Raising a lower bound with T1 and T2 operators, a few at a time: the π electrons of the molecule C=CC(=C)Cl

The molecule C₄H₅Cl (SMILES C=CC(=C)Cl, with its heavy atoms numbered from the left). Bond lengths in Å: C1–C2, C3–C4 1.33. We keep 6 electrons in 5 localized RHF/6-31G orbitals, and freeze the other 40. Filled in the mean field: 1 = p(Cl), 2 = π(C3–C4), 3 = π(C1–C2). Empty: 4 = π*(C3–C4), 5 = π*(C1–C2).

Let a_p and b_p remove an up and a down electron from orbital p, and E_pq = a_p†a_q + b_p†b_q. Then H = Σ h_pq E_pq + ½ Σ (pq|rs) (E_pq E_rs − δ_qr E_ps) is defined by these rounded integrals, with h_pq = h_qp and (pq|rs) = (qp|rs) = (rs|pq). Any others are set to zero. That can drop small repulsion integrals, apart from their mean field, which we add to h. With that and the rounding, this H is only a model of the active space. Energies are in millihartree.
h11 = −1798, h22 = −1758, h33 = −1627, h44 = −1451, h55 = −1320, h12 = −81, h13 = −13, h14 = −12, h15 = −4, h23 = −98, h24 = −171, h25 = −10, h34 = −33, h35 = 106, h45 = 20
(11|11) = 521, (11|22) = 230, (11|33) = 177, (11|44) = 240, (11|55) = 177, (22|22) = 450, (22|33) = 220, (22|44) = 458, (22|55) = 227, (33|33) = 442, (33|44) = 227, (33|55) = 457, (44|44) = 489, (44|55) = 233, (55|55) = 495
(12|12) = 3, (14|14) = 12, (23|23) = 8, (24|24) = 136, (25|25) = 13, (34|34) = 14, (35|35) = 135, (45|45) = 10
(11|12) = 8, (11|14) = −42, (11|15) = −5, (11|23) = 8, (11|24) = 40, (11|25) = 10, (11|34) = 10, (11|35) = −8, (11|45) = 9, (22|13) = 4, (22|14) = 30, (22|23) = 9, (22|24) = 9, (22|25) = 39, (22|34) = 37, (22|35) = −42, (22|45) = 9, (33|12) = 5, (33|13) = −5, (33|14) = 7, (33|15) = 4, (33|23) = 8, (33|24) = 41, (33|25) = −35, (33|34) = −38, (33|35) = −7, (33|45) = 10, (44|13) = 4, (44|14) = 32, (44|23) = 9, (44|24) = 10, (44|25) = 40, (44|34) = 40, (44|35) = −43, (44|45) = 11, (55|12) = 5, (55|13) = −5, (55|14) = 8, (55|15) = 5, (55|23) = 8, (55|24) = 42, (55|25) = −39, (55|34) = −41, (55|35) = −3, (55|45) = 10
(12|23) = 3, (12|24) = 18, (12|45) = 3, (13|34) = 2, (14|24) = −5, (14|25) = 4, (14|34) = 4, (14|35) = −5, (15|24) = 3, (15|35) = −4, (23|24) = 23, (23|35) = −22, (23|45) = 7, (24|25) = −5, (24|34) = −4, (24|35) = −5, (24|45) = 25, (25|34) = 12, (25|35) = −5, (34|35) = −5, (35|45) = −25

E₀ is the lowest energy of this finite-basis H for 6 electrons with total spin 0. ⟨H⟩ is linear in the moments γ_pq = ⟨E_pq⟩ and Γ(pq|rs) = ⟨E_pq E_rs⟩ − δ_qr γ_ps, the spin-free one- and two-electron reduced density matrices (RDMs). As H is real, we can take the state to be real, with γ_pq = γ_qp and Γ(pq|rs) = Γ(rs|pq) = Γ(qp|sr). Minimizing ⟨H⟩ over all values of the moments that meet a chosen set of necessary conditions is a semidefinite program, and gives a lower bound (the variational 2-RDM method, or bootstrap).

Our operators are the excitations E_pq, the triplet excitations M_pq = √6 b_p†a_q, the singlet pairs S_pq = b_q a_p + b_p a_q, the triplet pairs T_pq = √6 a_q a_p, the hole pairs S† and T†, and c_p = √2 a_p and c†. The square roots only clear fractions. Averaging a state over all directions of its spin leaves γ and Γ unchanged, so we always do so, for trial states too. Then γ and Γ determine the averages of our operators' products, through ⟨a_p†a_q⟩ = γ_pq/2, ⟨a_p†b_r†b_s a_q⟩ = [2Γ(pq|rs) + Γ(ps|rq)]/6 and ⟨a_p†a_r†a_s a_q⟩ = [Γ(pq|rs) − Γ(ps|rq)]/6, and the same with a and b exchanged.

The N-representability conditions that we impose are:
- Sum rules, two for the number of electrons and one for the total spin: Σ γ_pp = 6, Σ_r Γ(pq|rr) = 5γ_pq and Σ_r Γ(pr|rq) = −γ_pq.
- The square O†O has ⟨O†O⟩ ≥ 0 for every real combination O of the operators in a chosen basis, so that their moment matrix ⟨A†B⟩ is positive semidefinite. It has a block for each type of operator, and the constant 1 counts as type E. Complete blocks give the P (S, T), Q (S†, T†) and G (E, M) conditions.

For a cubic operator O, the three-body terms cancel in the anticommutator {O†, O} = O†O + OO†, which we take as its square. So ⟨{O†, O}⟩ ≥ 0 is one more condition on the same moments (Erdahl). Cubic operators in the basis get blocks of their own, with entries ⟨{A†, B}⟩. The blocks Ec and Ma hold the products E_pq c_r (spin 1/2) and M_pq a_r (spin 3/2), and if complete they give the T2 condition. Sc and Ta hold S_pq c_r (spin 1/2) and T_pq a_r (spin 3/2), and give T1. Not all are independent, as S_pq c_r + S_qr c_p + S_rp c_q = 0. As in the T2′ condition, block Ec can also take linear operators L′ and L″, through ⟨(O + L′)†(O + L′) + (O + L″)(O + L″)†⟩ ≥ 0.

This H is small enough to diagonalize, so we do that first. To make a trial state, we take the main kets of the exact lowest state, and optimize and round their amplitudes. This trial state, which we don't normalize, gives an upper bound. In its kets, pq creates the singlet pair a_p†b_q† + a_q†b_p†, and pp creates a_p†b_p†.
ψ = 1000|11 22 33⟩ − 203|11 33 44⟩ − 200|11 22 55⟩ − 41|11 25 34⟩ + 39|11 44 55⟩ + 29|11 33 45⟩ + 28|11 22 45⟩ − 23|11 23 44⟩ − 23|11 23 55⟩ − 21|12 33 44⟩ − 16|11 24 35⟩ − 10|11 22 44⟩ − 10|11 33 55⟩ − 9|22 33 44⟩ + 8|12 33 45⟩ − 7|11 25 44⟩ + 7|11 34 55⟩ − 5|11 22 34⟩ + 5|13 22 44⟩ + 4|11 22 35⟩ + 4|12 44 55⟩ − 4|13 22 45⟩ − 4|13 22 55⟩ − 3|14 22 33⟩ + 3|15 22 33⟩ + 2|14 22 35⟩ + 2|14 22 55⟩ + 2|22 44 55⟩ + |15 22 44⟩ + |15 24 33⟩
Its energy is U ≈ −6525.047, and its correlation energy, counted from its first ket, is 58. The orbitals hold 2.00, 1.91, 1.91, 0.09 and 0.09 electrons. By the gap we mean U minus the lower bound, and by a gain or loss a rise or fall of the lower bound. We also use E₀ to judge our progress and decide when to stop.

We start with every linear and quadratic operator in the basis. The bound is then −6526.523.

At each step we look for single operators or small groups that would rule out the current minimizer, and shortlist them, mainly by cheap estimates that use ψ. We try each candidate by solving again, and keep the one that raises the bound most per operator. Those that we show or work through are picked afterwards: the winner, and a sample that favours large gains and violations. Choices are made before rounding, and ties or very near ties are broken arbitrarily. Gains, losses and computed bounds follow from the rounded gaps, so a very small gain or loss shows as zero. Moments, matrix entries, weights and other diagnostics are each rounded from unrounded values, so they can disagree in the last digits, or show as zero when small. Numbers are computed in floating point unless they are called proved. Proved bounds are rounded outwards, and the windows between them come from the printed numbers, as do percentages. By the minimizer we mean the optimal moments, taken near their analytic centre if they aren't unique.

The dual solution is a certificate: it writes ⟨H⟩ as the bound plus nonnegative terms, such as weighted squares. A term's slack is its value in ψ, so the slacks add up to the gap and show where the bound, or ψ, falls short. In a tight certificate, an operator's square can therefore have a large weight only if the operator nearly annihilates ψ. A certificate's split into squares isn't unique, so squares that we quote in different places can come from different splits. In tables, O combines the new operators, and perhaps some already in the basis, so that its square has a negative average at the minimizer.

Step 1. The gap is 1.476. We try 22 candidates, and show 8.
add | O | ⟨{O†, O}⟩ | in ψ | gain
M22a3, M42a5, M53a5 | M53a5 + 0.9 M22a3 − 0.4 M42a5 | −0.044 | 0.012 | 0.296
M22a4, M32a5, M54a5 | M22a4 + M54a5 − 0.4 M32a5 | −0.049 | 0.0089 | 0.315
M23a4, M33a5 | M33a5 − 0.3 M23a4 | −0.014 | 0.0074 | 0.331
M23a4, M33a5, M44a5 | M33a5 − 0.9 M44a5 − 0.4 M23a4 | −0.049 | 0.0069 | 0.389
S22c5, S34c2 | S34c2 − 0.2 S22c5 | −0.016 | 0.0041 | 0.276
S25c4, S44c3 | S25c4 − 0.2 S44c3 | −0.017 | 0.0033 | 0.302
S25c4, S44c3, S55c3 | S25c4 + 0.7 S55c3 − 0.3 S44c3 | −0.036 | 0.016 | 0.336
S34c5, S55c2 | S34c5 − 0.2 S55c2 | −0.017 | 0.0031 | 0.338
We keep S34c5 and S55c2. The new certificate has S55c2 in the square of S34c5 − 0.2 S55c2, with weight 39.

Step 2. The gap is 1.138. We try 46 candidates, and show 8.
Slack in each block or other part of the certificate, leaving out any that rounds to zero: E 0.31, M 0.26, S 0.23, S† 0.14, T† 0.08, Sc 0.12.
(a) The minimizer has Γ(22|55) = 0.144 (0.156 in ψ). For A = S25c3 and B = S33c4,
⟨{A†, A}⟩ = 4 − 2γ22 − 2γ33 − 2γ55 + Γ(22|33) + 2Γ(22|55) + 2Γ(25|52) + Γ(33|55) = 0.011
⟨{A†, B}⟩ = −2Γ(23|54) − 2Γ(24|53) = 0.114, ⟨{B†, B}⟩ = 8 − 8γ33 − 4γ44 + 4Γ(33|33) + 4Γ(33|44) = 0.57
So O = A − 0.2B has ⟨{O†, O}⟩ = −0.012, against 0.0025 in ψ.
Adding S25c3 and S33c4 gains 0.238, and separately they gain 0.001 and 0.002.
(b) The minimizer has Γ(33|44) = 0.155 (0.164 in ψ). For A = S34c5, B = S55c2 and C = S34c2,
⟨{A†, A}⟩ = 4 − 2γ33 − 2γ44 − 2γ55 + 2Γ(33|44) + Γ(33|55) + 2Γ(34|43) + Γ(44|55) = 0.02298
⟨{A†, B}⟩ = −2Γ(23|54) − 2Γ(24|53) = 0.1139, ⟨{B†, B}⟩ = 8 − 4γ22 − 8γ55 + 4Γ(22|55) + 4Γ(55|55) = 0.565
⟨{A†, C}⟩ = −2γ25 + Γ(25|33) + Γ(25|44) = −0.0002, ⟨{B†, C}⟩ = 4Γ(35|45) = 0.015, ⟨{C†, C}⟩ = 4 − 2γ22 − 2γ33 − 2γ44 + Γ(22|33) + Γ(22|44) + 2Γ(33|44) + 2Γ(34|43) = 0.024
So O = A − 0.2B + 0.1C has ⟨{O†, O}⟩ = −0.00038, against 0.0026 in ψ.
Adding S34c2 gains 0.010.
(c) The minimizer has Γ(22|55) = 0.144 (0.156 in ψ) and Γ(44|55) = 0.028 (0.014 in ψ). For A = M22a4, B = M54a5 and C = M32a5,
⟨{A†, A}⟩ = 3γ22 − 3Γ(22|22) − Γ(22|44) − 2Γ(24|42) = 0.020
⟨{A†, B}⟩ = Γ(22|55) + 2Γ(25|52) = 0.006, ⟨{B†, B}⟩ = 3γ55 − Γ(44|55) − 2Γ(45|54) − 3Γ(55|55) = 0.003
⟨{A†, C}⟩ = −2Γ(23|54) − Γ(24|53) = 0.108, ⟨{B†, C}⟩ = −Γ(23|54) − 2Γ(24|53) = 0.063, ⟨{C†, C}⟩ = 3γ33 − 2Γ(22|33) + Γ(22|55) − Γ(23|32) − Γ(25|52) − 2Γ(33|55) − Γ(35|53) = 0.43
So O = A + B − 0.4C has ⟨{O†, O}⟩ = −0.033, against 0.0089 in ψ.
Adding M22a4, M32a5 and M54a5 gains 0.190, though none of them helps alone.
Gains from other candidates: S23c4 → 0.011; S23c5, S25c3 and S33c4 → 0.254; S24c3 → 0.091; S25c3, S33c4 and S55c3 → 0.280; S44c2 → 0.030.
We keep S25c3 and S33c4. The new certificate has S33c4 in the square of S25c3 − 0.55 S34c5 − 0.18 S33c4 + 0.09 S55c2, with weight 40.

Step 3. The gap is 0.900. We try 48 candidates, and show 8.
Terms with most slack, taking at most one from each block: the square of M22 + 0.86 M55 − 0.79 M33 − 0.72 M44 + … with weight 12 has 0.10; the square of E55 + 0.98 E33 + 0.73 E35 − 0.68 E22 + … with weight 58 has 0.09; the square of S34c5 − 0.91 S25c3 − 0.17 S55c2 + 0.17 S33c4 with weight 31 has 0.09.
The minimizer has Γ(23|45) = −0.0097 (−0.0069 in ψ; coefficient 14 in ⟨H⟩, counting every term with this moment). For A = M33a4 and B = M23a5,
⟨{A†, A}⟩ = 3γ33 − 3Γ(33|33) − Γ(33|44) − 2Γ(34|43) = 0.0080
⟨{A†, B}⟩ = −2Γ(23|45) − Γ(25|43) = 0.0125, ⟨{B†, B}⟩ = 3γ22 − 2Γ(22|33) − 2Γ(22|55) − Γ(23|32) − Γ(25|52) + Γ(33|55) − Γ(35|53) = 0.0121
So O = A − 0.9B has ⟨{O†, O}⟩ = −0.0047, against 0.0017 in ψ.
Adding M23a5 and M33a4 gains 0.024, though neither helps alone.
Other candidates:
add | O | ⟨{O†, O}⟩ | in ψ | gain
S13c4 | S25c3 − 0.18 S33c4 − 0.05 S13c4 | −0.00026 | 0.0018 | 0.012
S14c2 | S25c3 − 0.18 S33c4 + 0.1 S14c2 | −0.00014 | 0.0019 | 0.008
S23c5 | S23c5 − 0.9 S25c3 + 0.34 S33c4 | −0.0030 | 0.012 | 0.016
S23c5, S45c2, S55c3 | S55c3 + 0.9 S23c5 + 0.6 S45c2 + 0.2 S33c4 | −0.017 | 0.0062 | 0.111
S23c5, S55c3 | S23c5 − 0.9 S25c3 + 0.8 S55c3 + 0.4 S33c4 | −0.015 | 0.022 | 0.062
S24c3 | S34c5 − 0.6 S24c3 − 0.2 S55c2 | −0.0026 | 0.0042 | 0.066
S55c3 | S25c3 − 0.5 S55c3 − 0.2 S33c4 | −0.0037 | 0.0045 | 0.042
We keep S24c3, which takes three electrons from π(C3–C4), π(C1–C2) and π*(C3–C4). Since S24c3 takes an electron from the nearly empty π*(C3–C4), and its adjoint puts an electron into the nearly full π(C1–C2), both nearly annihilate ψ, and its square averages to only 0.0046 there. The new certificate has S24c3 in the square of S34c5 − 0.79 S25c3 − 0.33 S24c3 − 0.17 S55c2 + …, with weight 38, and its cross terms with S24c3 supply 20 of the coefficient 20 of Γ(33|45) in ⟨H⟩.

Step 4. The gap is 0.834. We try 46 candidates, and show 5.
Slack by part: E 0.17, M 0.17, S 0.13, S† 0.18, T† 0.04, Sc 0.14.
Gains from some candidates: M23a5 and M33a4 → 0.030; S22c4 and S23c5 → 0.065; S44c2 → 0.007; S45c2 and S55c3 → 0.054; S55c3 → 0.033.
A larger group can help where its members can't. So when progress is slow, we may also add many of a block's operators at once, and repeatedly drop those that the certificate needs least. Of the groups along the way that are small enough for one step (never over 14) and keep over 15% of the gain that the pruning starts with, we take the one that gains most per operator. Blocks that are hardly violated or lack fewer than four operators are left out. A dash means that the operators added gain too little to be worth pruning, or that pruning left no such group. In block Ec the pruning starts from only 64 of the missing operators.
block | lowest eigenvalue if complete | missing operators | gain from all | group left by pruning | its gain | per operator
Ec | −0.013 | 135 | 0.803 | E22c2, E23c2, E25c4, E32c3, E33c2, E33c3, E35c5, E42c4, E43c5, E44c2, E45c3, E53c5, E54c3, E55c2 | 0.122 | 0.0087
Ma | −0.014 | 50 | 0.758 | M23a4, M32a5, M33a5, M52a3 | 0.122 | 0.031
Sc | −0.015 | 45 | 0.763 | S22c4, S22c5, S23c5, S44c5 | 0.226 | 0.057
We keep S22c4, S22c5, S23c5 and S44c5.

Step 5. The gap is 0.608. We try 46 candidates, and show 8.
The minimizer has γ25 = −0.0030 (−0.0004 in ψ; coefficient −20 in ⟨H⟩) and Γ(25|55) = 0.0007 (−0.0012 in ψ; coefficient −78 in ⟨H⟩). For A = S55c3, B = S25c3, C = S45c2 and D = S33c4,
⟨{A†, A}⟩ = 8 − 4γ33 − 8γ55 + 4Γ(33|55) + 4Γ(55|55) = 0.0115
⟨{A†, B}⟩ = −4γ25 + 2Γ(25|33) + 4Γ(25|55) = 0.0021, ⟨{B†, B}⟩ = 4 − 2γ22 − 2γ33 − 2γ55 + Γ(22|33) + 2Γ(22|55) + 2Γ(25|52) + Γ(33|55) = 0.0183
⟨{A†, C}⟩ = 2Γ(23|45) = −0.0162, ⟨{B†, C}⟩ = γ34 + Γ(23|42) − Γ(34|55) − Γ(35|54) = −0.0028, ⟨{C†, C}⟩ = 4 − 2γ22 − 2γ44 − 2γ55 + Γ(22|44) + Γ(22|55) + 2Γ(44|55) + 2Γ(45|54) = 0.023
⟨{A†, D}⟩ = −4Γ(35|45) = −0.021, ⟨{B†, D}⟩ = −2Γ(23|54) − 2Γ(24|53) = 0.101, ⟨{C†, D}⟩ = −2Γ(23|53) = −0.002, ⟨{D†, D}⟩ = 8 − 8γ33 − 4γ44 + 4Γ(33|33) + 4Γ(33|44) = 0.61
So O = A − 0.9B + 0.5C + 0.2D has ⟨{O†, O}⟩ = −0.0061, against 0.0027 in ψ.
Adding S45c2 and S55c3 gains 0.082, and separately they gain 0.008 and 0.041.
Other candidates:
add | O | ⟨{O†, O}⟩ | in ψ | gain
M23a5, M33a4 | M33a4 − 0.9 M23a5 | −0.00086 | 0.0017 | 0.010
S12c3 | S34c5 − 0.5 S24c3 − 0.5 S25c3 − 0.17 S55c2 + 0.09 S33c4 − 0.01 S12c3 | −0.00015 | 0.0026 | 0.015
S13c4 | S25c3 + 0.9 S22c4 − 0.24 S33c4 + 0.15 S22c5 − 0.1 S13c4 + 0.06 S44c5 | −0.0015 | 0.0027 | 0.043
S13c4, S25c4, S55c3 | S25c3 − 0.7 S55c3 + 0.4 S25c4 − 0.2 S33c4 − 0.1 S13c4 | −0.0050 | 0.0037 | 0.134
S33c5 | S25c3 + 0.7 S24c3 − 0.5 S33c5 − 0.17 S33c4 + 0.1 S22c5 + 0.02 S44c5 | −0.0015 | 0.0014 | 0.040
S44c2 | S23c5 − 0.6 S25c3 + 0.24 S33c4 − 0.11 S22c5 + 0.1 S44c2 − 0.045 S44c5 | −0.00013 | 0.0015 | 0.015
S55c3 | S25c3 − 0.5 S55c3 − 0.2 S33c4 + 0.01 S44c5 | −0.0015 | 0.0044 | 0.041
We keep S13c4, S25c4 and S55c3. The new certificate has S13c4 in the square of S25c3 + 0.71 S22c4 − 0.69 S23c5 − 0.12 S13c4 + …, with weight 21, and its cross terms with S13c4 supply 4.8 of the coefficient 6 of Γ(15|42) in ⟨H⟩.

Step 6. The gap is 0.474. We try 43 candidates, and show 8.
Terms with most slack: the square of E55 + 0.99 E33 − 0.61 E44 − 0.77 + … with weight 56 has 0.09; the square of S22c4 + 0.79 S25c3 + 0.35 S23c5 + 0.22 S34c5 + … with weight 32 has 0.08.
The minimizer has Γ(23|45) = −0.0080 (−0.0069 in ψ; coefficient 14 in ⟨H⟩) and γ44 = 0.0916 (0.0904 in ψ). For A = S23c5, B = S22c4, C = S33c4 and D = S11c4,
⟨{A†, A}⟩ = 4 − 2γ22 − 2γ33 − 2γ55 + 2Γ(22|33) + Γ(22|55) + 2Γ(23|32) + Γ(33|55) = 0.01975
⟨{A†, B}⟩ = 2Γ(23|45) = −0.015988, ⟨{B†, B}⟩ = 8 − 8γ22 − 4γ44 + 4Γ(22|22) + 4Γ(22|44) = 0.01607
⟨{A†, C}⟩ = 2Γ(23|54) = −0.09424, ⟨{B†, C}⟩ = 4Γ(23|23) = 0.0575, ⟨{C†, C}⟩ = 8 − 8γ33 − 4γ44 + 4Γ(33|33) + 4Γ(33|44) = 0.620
⟨{A†, D}⟩ = 0, ⟨{B†, D}⟩ = 4Γ(12|12) = 0.0222, ⟨{C†, D}⟩ = 4Γ(13|13) = 0.002, ⟨{D†, D}⟩ = 8 − 8γ11 − 4γ44 + 4Γ(11|11) + 4Γ(11|44) = 0.355
So O = A + 0.8B + 0.08C − 0.05D has ⟨{O†, O}⟩ = −0.00020, against 0.0017 in ψ.
Adding S11c4 gains 0.042.
Other candidates:
add | O | ⟨{O†, O}⟩ | in ψ | gain
M23a5, M33a4 | M33a4 − 0.9 M23a5 | −0.00058 | 0.0017 | 0.004
S22c3, S33c5, S55c4 | S33c5 − 0.5 S25c3 + 0.2 S33c4 − 0.08 S22c5 + 0.05 S55c4 − 0.001 S22c3 | −0.0017 | 0.0016 | 0.105
S33c5 | S25c3 + 0.7 S24c3 − 0.5 S33c5 − 0.17 S33c4 + 0.1 S22c5 + 0.02 S44c5 | −0.0013 | 0.0014 | 0.026
S33c5, S44c2, S45c2 | S55c3 + 0.7 S45c2 − 0.1 S33c5 + 0.04 S44c2 + 0.03 S33c4 | −0.00073 | 0.0021 | 0.116
S33c5, S55c4 | S33c5 − 0.7 S34c5 + 0.14 S55c2 − 0.1 S22c5 + 0.1 S33c4 + 0.05 S55c4 | −0.0040 | 0.0026 | 0.055
S44c2 | S34c5 − 0.3 S44c2 + 0.2 S22c4 − 0.14 S55c2 + 0.08 S22c5 + 0.02 S44c5 | −0.00031 | 0.0010 | 0.020
S45c2 | S55c3 + 0.9 S45c2 + 0.3 S25c4 + 0.03 S33c4 | −0.0014 | 0.0012 | 0.040
We keep S11c4, which takes three electrons from p(Cl) and π*(C3–C4).

Step 7. The gap is 0.432. We try 40 candidates, and show 7.
Slack by part: E 0.141, M 0.046, S 0.049, S† 0.059, T† 0.023, Sc 0.114.
The minimizer has Γ(33|34) = −0.0063 (−0.0092 in ψ; coefficient −76 in ⟨H⟩). For A = S34c5, B = S33c5, C = S55c2 and D = S22c5,
⟨{A†, A}⟩ = 4 − 2γ33 − 2γ44 − 2γ55 + 2Γ(33|44) + Γ(33|55) + 2Γ(34|43) + Γ(44|55) = 0.01994
⟨{A†, B}⟩ = −4γ34 + 4Γ(33|34) + 2Γ(34|55) = 0.00159, ⟨{B†, B}⟩ = 8 − 8γ33 − 4γ55 + 4Γ(33|33) + 4Γ(33|55) = 0.0155
⟨{A†, C}⟩ = −2Γ(23|54) − 2Γ(24|53) = 0.10521, ⟨{B†, C}⟩ = −4Γ(23|53) = −0.0053, ⟨{C†, C}⟩ = 8 − 4γ22 − 8γ55 + 4Γ(22|55) + 4Γ(55|55) = 0.6085
⟨{A†, D}⟩ = 4Γ(23|24) = −0.0173, ⟨{B†, D}⟩ = 4Γ(23|23) = 0.0553, ⟨{C†, D}⟩ = 4γ25 − 4Γ(22|25) − 4Γ(25|55) = 0.000, ⟨{D†, D}⟩ = 8 − 8γ22 − 4γ55 + 4Γ(22|22) + 4Γ(22|55) = 0.610
So O = A − 0.4B − 0.18C + 0.06D has ⟨{O†, O}⟩ = −0.00031, against 0.0037 in ψ.
Adding S33c5 gains 0.027.
Other candidates:
add | O | ⟨{O†, O}⟩ | in ψ | gain
S22c3, S33c5, S55c4 | S34c5 − 0.6 S33c5 − 0.2 S55c2 + 0.07 S22c5 − 0.02 S55c4 + 0.01 S22c3 | −0.0021 | 0.0038 | 0.100
S33c2 | S55c3 − 0.6 S34c5 − 0.4 S25c4 + 0.2 S55c2 + 0.04 S33c2 + 0.02 S33c4 | −0.00093 | 0.0013 | 0.021
S33c2, S44c3 | S55c3 − 0.64 S34c5 + 0.2 S55c2 − 0.07 S44c3 + 0.04 S33c2 | −0.0012 | 0.0018 | 0.045
S33c5, S55c4 | S33c5 − 0.8 S34c5 + 0.14 S33c4 + 0.14 S55c2 − 0.1 S22c5 + 0.06 S55c4 | −0.0061 | 0.0025 | 0.057
S35c4 | S34c5 − 0.6 S35c4 − 0.2 S55c3 − 0.18 S55c2 + 0.04 S22c5 | −0.00048 | 0.00065 | 0.013
S44c2 | S34c5 − 0.3 S44c2 − 0.2 S55c3 − 0.15 S55c2 + 0.06 S22c5 + 0.01 S44c5 | −0.00014 | 0.0012 | 0.018
We keep S22c3, S33c5 and S55c4.

Step 8. The gap is 0.332. We try 37 candidates, and show 8.
Terms with most slack: the square of E35 + 0.57 E55 + 0.56 E33 − 0.55 E44 + … with weight 67 has 0.06; the square of S22c4 + 0.7 S25c3 − 0.46 S33c5 + 0.39 S23c5 + … with weight 37 has 0.039; the square of M35 + 0.96 M24 + 0.43 M34 + 0.29 M25 + … with weight 12 has 0.027.
add | O | ⟨{O†, O}⟩ | in ψ | gain
S14c3 | S24c3 − 0.4 S33c5 − 0.12 S14c3 + 0.05 S22c5 | −0.00046 | 0.00048 | 0.021
S23c4 | S22c4 − S23c4 + 0.06 S33c4 + 0.06 S44c5 − 0.05 S11c4 + 0.047 S55c4 | −0.00040 | 0.0018 | 0.009
S23c4, S24c5, S44c3 | S24c5 − 0.8 S55c3 + 0.5 S25c3 + 0.1 S23c4 − 0.1 S33c4 + 0.1 S44c3 | −0.0012 | 0.0018 | 0.062
S24c5 | S24c5 − 0.9 S55c3 − 0.8 S23c5 − 0.5 S22c4 + 0.5 S25c4 − 0.1 S33c4 | −0.0025 | 0.0012 | 0.025
S33c2 | S55c3 − 0.3 S25c4 + 0.1 S55c2 + 0.04 S33c2 + 0.03 S33c4 | −0.00050 | 0.00036 | 0.022
S34c1 | S24c3 − 0.5 S33c5 + 0.1 S13c4 + 0.1 S34c1 + 0.06 S22c5 | −0.00041 | 0.00059 | 0.021
S34c2 | S24c3 + 0.9 S34c2 − 0.7 S33c5 + 0.1 S13c4 − 0.08 S22c5 − 0.02 S55c2 | −0.00014 | 0.00086 | 0.009
S45c2 | S45c2 + S55c3 + 0.8 S23c5 + 0.5 S22c4 + 0.4 S25c4 + 0.1 S33c4 | −0.0026 | 0.0013 | 0.025
We keep S24c5, which takes three electrons from π(C3–C4), π*(C3–C4) and π*(C1–C2). Since S24c5 takes an electron from the nearly empty π*(C1–C2), and its adjoint puts an electron into the nearly full π(C3–C4), both nearly annihilate ψ, and its square averages to only 0.0037 there. The new certificate has S24c5 in the square of S24c5 − 0.97 S55c3 + 0.57 S25c4 + 0.57 S25c3 + …, with weight 13.

Step 9. The gap is 0.307. We try 33 candidates, and show 7.
add | O | ⟨{O†, O}⟩ | in ψ | gain
S23c4 | S23c4 + 0.8 S23c5 − 0.3 S22c4 − 0.056 S44c5 − 0.05 S13c4 − 0.05 S55c4 | −0.00047 | 0.00085 | 0.017
S33c1 | S24c5 − S55c3 + 0.5 S25c4 − 0.03 S33c4 − 0.007 S33c1 | −0.00028 | 0.00068 | 0.006
S33c2 | S55c3 − 0.2 S25c4 + 0.1 S55c2 + 0.04 S33c2 + 0.03 S33c4 + 0.006 S22c3 | −0.00043 | 0.00026 | 0.019
S35c4 | (no short one found with round coefficients and a sizeable violation) | – | – | 0.022
S44c2 | S24c5 − 0.8 S55c3 + 0.3 S25c4 − 0.2 S44c2 − 0.02 S33c4 − 0.01 S22c3 | −0.00027 | 0.00045 | 0.019
S44c3 | S25c4 − 0.9 S25c3 − 0.6 S24c5 − 0.2 S44c3 + 0.13 S33c4 − 0.01 S44c5 | −0.00041 | 0.0026 | 0.012
S55c1 | S24c5 − S55c3 + 0.5 S25c4 − 0.03 S33c4 + 0.03 S55c1 | −0.00016 | 0.00071 | 0.004
We keep S35c4, which takes three electrons from π(C1–C2), π*(C3–C4) and π*(C1–C2). To see why S35c4 and S22c3 go together, note that S35c4|11 33 45⟩ = −0.5 S22c3|11 22 33⟩. These kets have amplitudes 29 and 1000 in ψ, so they cancel in S35c4 + 0.015 S22c3. Its square averages to 0.0025 in ψ, against 0.0040 for S35c4 alone. The new certificate has S35c4 in the square of S35c4 − 0.65 S33c5 − 0.58 S25c3 + 0.39 S55c3 + …, with weight 20, and its cross terms with S35c4 supply 32 of the coefficient 40 of γ45 in ⟨H⟩.

Step 10. The gap is 0.285. We try 34 candidates, and show 2.
add | O | ⟨{O†, O}⟩ | in ψ | gain
S12c3 | (no short one found with round coefficients and a sizeable violation) | – | – | 0.031
S14c3 | S24c3 − 0.4 S33c5 − 0.12 S14c3 + 0.05 S22c5 + 0.05 S34c5 | −0.00014 | 0.00043 | 0.012
We keep S12c3, which takes three electrons from p(Cl), π(C3–C4) and π(C1–C2).

Step 11. The gap is 0.254. We try 33 candidates, and show 5.
Slack by part: E 0.073, M 0.030, S 0.023, S† 0.042, T† 0.018, Sc 0.068.
add | O | ⟨{O†, O}⟩ | in ψ | gain
S12c5 | (no short one found with round coefficients and a sizeable violation) | – | – | 0.022
S22c1 | S24c5 − S55c3 + 0.5 S25c4 − 0.03 S33c4 + 0.006 S22c1 | −0.00014 | 0.00056 | 0.011
S33c1 | S24c5 − S55c3 + 0.5 S25c4 − 0.03 S33c4 − 0.007 S33c1 | −0.00016 | 0.00068 | 0.006
S33c2 | S55c3 + 0.4 S35c4 + 0.13 S55c2 + 0.047 S33c2 + 0.02 S22c3 + 0.02 S33c4 | −0.00044 | 0.00018 | 0.016
S44c2 | S24c5 − 0.9 S55c3 + 0.3 S25c4 − 0.2 S44c2 − 0.02 S33c4 − 0.01 S22c3 | −0.00012 | 0.00048 | 0.016
We keep S12c5, which takes three electrons from p(Cl), π(C3–C4) and π*(C1–C2).

Step 12. The gap is 0.232. We try 33 candidates, and show 6.
add | O | ⟨{O†, O}⟩ | in ψ | gain
S22c1 | S24c5 − S55c3 + 0.5 S25c4 − 0.03 S33c4 + 0.006 S22c1 − 0.004 S12c3 | −0.00018 | 0.00048 | 0.012
S23c1 | S24c5 − S55c3 + 0.5 S25c4 − 0.03 S33c4 − 0.01 S12c3 − 0.01 S23c1 | −0.000076 | 0.00054 | 0.009
S33c2 | S55c3 + 0.4 S35c4 + 0.14 S55c2 + 0.05 S33c2 + 0.02 S22c3 + 0.02 S33c4 | −0.00051 | 0.00019 | 0.015
S44c1 | S24c5 − S55c3 + 0.5 S25c4 − 0.03 S33c4 − 0.03 S44c1 − 0.005 S12c3 | −0.00022 | 0.00046 | 0.014
S44c2 | S24c5 − 0.7 S55c3 − 0.4 S35c4 − 0.23 S44c2 − 0.025 S22c3 | −0.00014 | 0.00039 | 0.017
S44c3 | S24c5 − 0.5 S55c3 − 0.35 S25c4 + 0.12 S44c3 − 0.1 S33c5 − 0.01 S12c3 | −0.00020 | 0.00038 | 0.016
We keep S44c2, which takes three electrons from π(C3–C4) and π*(C3–C4).

Steps 13 to 19, showing only what we keep:
step | gap | add | O | ⟨{O†, O}⟩ | in ψ | gain
13 | 0.215 | S33c2 | S55c3 + 0.4 S35c4 + 0.14 S55c2 + 0.05 S33c2 + 0.02 S22c3 + 0.02 S33c4 | −0.00061 | 0.00019 | 0.012
14 | 0.203 | S33c1 | (no short one found with round coefficients and a sizeable violation) | – | – | 0.013
15 | 0.190 | S44c3 | S24c5 − 0.5 S25c4 − 0.4 S55c3 + 0.13 S44c3 − 0.1 S33c5 − 0.01 S12c3 | −0.00020 | 0.00028 | 0.012
16 | 0.178 | S23c4 | (no short one found with round coefficients and a sizeable violation) | – | – | 0.011
17 | 0.167 | S14c3 | S24c3 − 0.44 S33c5 − 0.12 S14c3 + 0.05 S22c5 + 0.05 S34c5 | −0.000088 | 0.00041 | 0.009
18 | 0.158 | S11c2, S14c2, S22c1, S55c1 | (no short one found with round coefficients and a sizeable violation) | – | – | 0.038
19 | 0.120 | S13c2 | (no short one found with round coefficients and a sizeable violation) | – | – | 0.010

With 31 operators added, the bound is −6525.157 and the gap is 0.110. We stop here, because little is left to gain in this way.

Gains from completing one block: Ec → 0.079; Ma → 0.037; Sc → 0.039; Ta → 0.000.
Completing every cubic block would leave a gap of 0.031.

To see which of the first 18 choices still matter, we take each out of the final basis in turn:
operators | gain when added | loss if removed now
S34c5, S55c2 | 0.338 | 0.045
S25c3, S33c4 | 0.238 | 0.012
S24c3 | 0.066 | 0.005
S22c4, S22c5, S23c5, S44c5 | 0.226 | 0.040
S13c4, S25c4, S55c3 | 0.134 | 0.055
S11c4 | 0.042 | 0.002
S22c3, S33c5, S55c4 | 0.100 | 0.052
S24c5 | 0.025 | 0.009
S35c4 | 0.022 | 0.023
S12c3 | 0.031 | 0.017
S12c5 | 0.022 | 0.007
S44c2 | 0.017 | 0.036
S33c2 | 0.012 | 0.021
S33c1 | 0.013 | 0.006
S44c3 | 0.012 | 0.014
S23c4 | 0.011 | 0.005
S14c3 | 0.009 | 0.001
S11c2, S14c2, S22c1, S55c1 | 0.038 | 0.047

Call an orbital full if it holds over 1.5 electrons in ψ, empty if under 0.5, and otherwise half-full. This is what the bound loses when a whole class of operators is taken out of the basis, leaving aside the constant and any linear operators:
block | takes electrons from | puts them into | operators | loss
Sc | full, full, full | – | 7 | 0.090
Sc | empty, full, full | – | 13 | 0.325
Sc | empty, empty, full | – | 9 | 0.358
Sc | empty, empty, empty | – | 2 | 0.012

A cheaper search takes the candidate with the highest score per operator at each step, without trying the others. Let −v be the lowest eigenvalue that the candidate's block would have at the minimizer, and s the average in ψ of that eigenvector's square. To offset the factors √6, we divide the violations in blocks Ma and Ta by 1.5 before comparing them. From the same start, each score picks up to 13 operators, and stops sooner if it finds no candidate that fits. These are its picks, and the gap after each:
By the violation v: S34c5 and S55c2 → 1.138; S25c3 and S33c4 → 0.900; S23c5 and S55c3 → 0.838; S45c2 → 0.789; S24c5 → 0.737; S44c3 → 0.682; S33c2 → 0.535; S22c4 → 0.486; S23c4 and S33c5 → 0.442.
By the relative violation v/(v + s): S25c3 and S33c4 → 1.139; S24c5 → 1.037; M23a4 and M44a5 → 0.955; M33a5 → 0.850; M32a4 → 0.809; S24c3 → 0.776; S55c3 → 0.758; S45c2 → 0.734; S35c2 → 0.694; M32a5 and M52a3 → 0.522.
By their product v²/(v + s): S34c5 and S55c2 → 1.138; S25c3 and S33c4 → 0.900; S23c5, S45c2 and S55c3 → 0.789; S22c3, S44c2 and S44c3 → 0.599; S33c2 → 0.551; S44c1 → 0.495; S22c4 → 0.456.
The search above, which also added many operators at once and pruned them, left 0.432 after 13 operators.

The sum-of-squares certificate for the conditions that we chose, rounded to rational numbers and verified in exact arithmetic, proves E₀ ≥ −6525.158. These are some of its main squares:
weight | operator | slack
165 | E24 + 0.2 E42 − 0.19 E55 + 0.24 + … | 0.017
72 | S34c5 + 0.4 S35c4 + 0.34 S25c4 + 0.29 S24c5 + … | 0.008
63 | S44c2 − 0.52 S55c3 − 0.35 S35c4 + 0.18 S22c4 + … | 0.007
17 | S25c3 + 0.72 S24c3 + 0.55 S23c4 − 0.52 S55c3 + … | 0.006
10 | S23c5 + 0.69 S55c3 + 0.62 S23c4 − 0.57 S33c5 + … | 0.005
5.2 | S25c4 − 0.94 S55c3 − 0.47 S55c1 + 0.31 S33c5 + … | 0.002
Note that E24|11 33 44⟩ = E42|11 22 33⟩. These kets have amplitudes −203 and 1000 in ψ, so they cancel in E24 + 0.2 E42. Its square averages to 0.0039 in ψ, against 0.082 for E24 alone.

With the trial state, we have proved −6525.158 ≤ E₀ ≤ −6525.047, a window of 0.111, or 0.19% of ψ's correlation energy. Our earlier diagonalization gave E₀ ≈ −6525.078, so the lower bound is off by 0.080 and the upper by 0.031.